Ground-state bootstrap of a Kerr oscillator with three-photon driving

A bosonic mode a has, with no cut-off on the number of quanta,
  H = a†²a² − a†a − 0.25(a†³ + a³).
Bound its lowest eigenvalue E₀ on both sides.

Bounds, including derived ones, are rounded outwards (lower ones down, upper ones up). Widths, growth factors and percentages come from the printed numbers.

H conserves a†a modulo 3. Means are taken in a ground state, averaged over all phase rotations that fix H and complex conjugation, so they are real. The equation of motion is
  [a, H] = 2a†a² − 0.75a†² − a
For y(m, n) = ⟨a†ᵐaⁿ⟩, stationarity is the recursion
  2(m − n) y(m + 1, n + 1) + 0.75n y(m + 2, n − 1) − 0.75m y(m − 1, n + 2) + (m − n)(m + n − 2) y(m, n) + 0.75n(n − 1) y(m + 1, n − 2) − 0.75m(m − 1) y(m − 2, n + 1) + 0.25n(n − 2)(n − 1) y(m, n − 3) − 0.25m(m − 2)(m − 1) y(m − 3, n) = 0
Some of its first cases, as ⟨[O, H]⟩ = 0, are
  O = a³: 6⟨a†a⁴⟩ − 2.25⟨a†²a²⟩ + 3⟨a³⟩ − 4.5⟨a†a⟩ − 1.5 = 0
  O = a†a⁴: 6⟨a†²a⁵⟩ + 0.75⟨a⁶⟩ − 3⟨a†³a³⟩ + 9⟨a†a⁴⟩ − 9⟨a†²a²⟩ − 6⟨a†a⟩ = 0
No operator lowers the ground energy, so ⟨O†[H, O]⟩ ≥ 0:
  O = a: −2⟨a†²a²⟩ + 0.75⟨a³⟩ + ⟨a†a⟩ ≥ 0
  O = a†: 2⟨a†²a²⟩ − 0.75⟨a³⟩ + 3⟨a†a⟩ − 1 ≥ 0
  O = a†a: 2.25⟨a³⟩ ≥ 0
  O = a²: −4⟨a†³a³⟩ + 1.5⟨a†a⁴⟩ + 1.5⟨a³⟩ ≥ 0
  O = a†²: 4⟨a†³a³⟩ − 1.5⟨a†a⁴⟩ + 24⟨a†²a²⟩ − 4.5⟨a³⟩ + 24⟨a†a⟩ ≥ 0

A product of two consecutive integers is nonnegative, so it may be subtracted:
  H − 0.57(a†a − 1)(a†a − 2) − 0.0021(a†a − 2)(a†a − 3) = 0.4279a†²a² − 0.25(a†³ + a³) + 0.1484a†a − 1.1526
This equals −1.301 + v†Gv, where the positive pivots of G's Gaussian elimination show that it is a sum of squares:
  v = (a², a†), G = [0.4279, −0.25; −0.25, 0.1484], pivots ≈ 0.43, 0.0023
So E₀ ≥ −1.301. With squares only, the optimum has ⟨(a†a − 1)(a†a − 2)⟩ = −0.25, which no whole number of quanta allows. Imposing (a†a − 1)(a†a − 2) ≥ 0 and (a†a − 2)(a†a − 3) ≥ 0, chosen near the mean number of quanta that diagonalization gives, closes 54% of its distance from the best upper bound found below.

By themselves, squares O†O with O above degree 2 add nothing, since their leading terms can't cancel. They count in the rows that impose both ⟨O†O⟩ ≥ 0 and ⟨O†[H, O]⟩ ≥ 0, which do not use the products. The table has the least and greatest ⟨H⟩ that the constraints allow, for all O up to a degree, from exactly checked semidefinite duals. The width between them is relative to 0.651, the best upper bound's gain over the best coherent state, whose energy is about −0.519.

constraints | free moments | lower | upper | width | seconds
squares only | 3 | −1.436 | none | — | 0.01
squares and such products | 3 | −1.293 | none | — | 0.02
both, degree 2 | 4 | −1.436 | −0.193 | 1.9 | 0.03
both, degree 3 | 6 | −1.1804 | −0.373 | 1.2 | 0.05
both, degree 4 | 8 | −1.170418725 | −0.759 | 0.63 | 0.07
both, degree 5 | 9 | −1.170418692 | −1.170418682 | 1.5×10⁻⁸ | 0.1

A trial state with 70 oscillator states gives E₀ ≤ −1.170418691. With constraints left out at degree 4, and a looser tolerance that alone can cost up to 7×10⁻⁹, each bound's distance from the opposite end of the best interval, [−1.170418692, −1.170418691], grows by the factor in brackets:

restriction | lower | upper
O above degree 2 only annihilates | −1.325 (×4.5×10⁶) | −0.287 (×2.1)
O above degree 2 has at most one creation operator | −1.325 (×4.5×10⁶) | −0.622 (×1.3)
⟨O†[H, O]⟩ ≥ 0 only to degree 3, stationarity kept | −1.170418728 (×1.1) | −0.692 (×1.2)
⟨O†O⟩ only to degree 3 | −1.1791 (×2.6×10⁵) | −0.589 (×1.4)

With ⟨H⟩ at most the trial state's energy, the constraints bound other means, beside uncertified values.

mean of | certified at degree 4 | an optimum with squares only
a†a | [1.05816, 1.05817] | 1.53
a†²a² | [0.23626, 0.23627] | 0.80

The best coherent state, rounded to a = 0.9, gives E₀ ≤ −0.518. On the Fock states |1⟩, |4⟩, |7⟩,
  H = [−1, −0.5√6, 0; −0.5√6, 8, −0.25√210; 0, −0.25√210, 35],
and the vector (1, 0.14, 0.01) gives E₀ ≤ −1.16972. The ratio ⟨a†²a²⟩/⟨a†a⟩² is in [0.2109, 0.2111], so the number distribution is narrower than Poisson's.